A Delsarte–Yudin test of an extended cyclic code of length 7 and dimension 3 over GF(5) as a ground state of −r on S²⁷

N = 125 classical particles lie on the unit sphere in ℝ²⁸, and r is the chord between two. The energy E sums −r over all 7750 pairs, and E₀ is its minimum. The candidate is the sequences of length 6 over GF(5) that obey the linear recurrence with characteristic polynomial z³ + 3z² + 2z + 4, each followed by its sum, with each symbol replaced by a vertex of a regular simplex in ℝ⁴ centred at 0 and the whole vector normalized.

Bounds are rounded outwards (lower ones down, upper ones up). Unlike other decimals, differences from a bound (also as percentages) use its printed value.

Words that differ in w places have the inner product 1 − (5/28)w. The code is linear, and listing it gives each word's partners as 12 at w = 4, 48 at w = 5, 36 at w = 6, 28 at w = 7.

With t = x·y = 1 − r²/2, a pair has f(t) = −(2 − 2t)^(1/2). The zonal polynomials of S²⁷ are P₁ = t, P₂ = (28t² − 1)/27, P₃ = (10t³ − t)/9, P₄ = (320t⁴ − 60t² + 1)/261, … Decimals are calculated from unrounded values, and then rounded.
t | partners n | f | P₂ | P₃ | P₄
−1/4 | 28 | −1.5811388 | 1/36 | 1/96 | −1/174
−1/14 | 36 | −1.4638501 | −2/63 | 31/4116 | 562/208887
3/28 | 48 | −1.3363062 | −19/756 | −347/32928 | 1697/1253322
2/7 | 12 | −1.1952286 | 1/21 | −2/343 | −471/69629
So E/N = ½ Σ n f = −87.72797. The candidate's structure factors S_k = 1 + Σ n P_k are S₁ = 0, S₂ = 0, S₃ = 8125/8232, S₄ = 6625/7203, so it's a 2-design. Any configuration's S_k are sums of squares, and for h = Σ c_k P_k,
2E/N = 125c₀ − h(1) + Σ n (f − h) + Σ_(k≥1) c_k S_k.
A bound needs h ≤ f and c₁, c₂, … ≥ 0.

Interpolating f at its own −1/4, −1/4, −1/14, −1/14, 3/28, 3/28, 2/7, 2/7 gives Newton coefficients −1.5811388, 0.63245553, 0.1364233, 0.061211951, 0.039458694, 0.029304063, 0.028003494, 0.028752328, and h = −1.4076854 + 0.71663552 P₁ + 0.18170705 P₂ + 0.091880609 P₃ + 0.055849862 P₄ + 0.038891675 P₅ + 0.019899652 P₆ + 0.015004843 P₇. It proves E₀/N ≥ −87.8365, and misses the candidate by (c₃S₃ + c₄S₄ + c₅S₅ + c₆S₆ + c₇S₇)/2 ≈ 0.11.

In an ideal 3-design, the 124 partners would have Σt = −1, Σt² = 97/28, Σt³ = −1. Gauss quadrature puts them at the roots of 896t² + 252t − 23, that is at −0.3538, 0.0726, with weights 23.45, 100.55. Let h touch f nearby. The divided differences of f at −1/3, −1/3, 0, 0 are
order 0: −1.6329932, −1.6329932, −1.4142136, −1.4142136
order 1: 0.61237244, 0.6563388, 0.70710678
order 2: 0.13189909, 0.15230395
order 3: 0.06121458
Newton's products expand as
t + 1/3 = 1/3 + P₁
(t + 1/3)² = 37/252 + (2/3) P₁ + (27/28) P₂
(t + 1/3)²t = 1/42 + (19/90) P₁ + (9/14) P₂ + (9/10) P₃
So h = −1.4080454 + 0.71322824 P₁ + 0.16654064 P₂ + 0.055093122 P₃. The slack f − h = (t + 1/3)²t² f⁽⁴⁾(ξ)/24 is nonnegative, like every derivative of f. Hence E₀/N ≥ (125c₀ − h(1))/2 ≈ (125 × (−1.4080454) − (−0.4731834))/2, and
−87.7663 ≤ E₀/N ≤ −87.7279.

These bounds differ by 0.0384, which is 8.5% of the 0.452 saved over random positions. Of the slack, 0.5% comes from t = −1/4, 0.6% from t = −1/14, 5.5% from t = 3/28, 22.4% from t = 2/7 and 71.0% from S₃. The candidate is not a ground state: numerical descent reaches a verified E/N ≤ −87.7616, which is below the candidate's E/N by 0.0336, or 88% of the gap. So −87.7663 ≤ E₀/N ≤ −87.7616.

Lower degrees give −88.04 (degree 1, contacts at −0.008) and −87.824 (degree 2, contacts at −1, 0.02).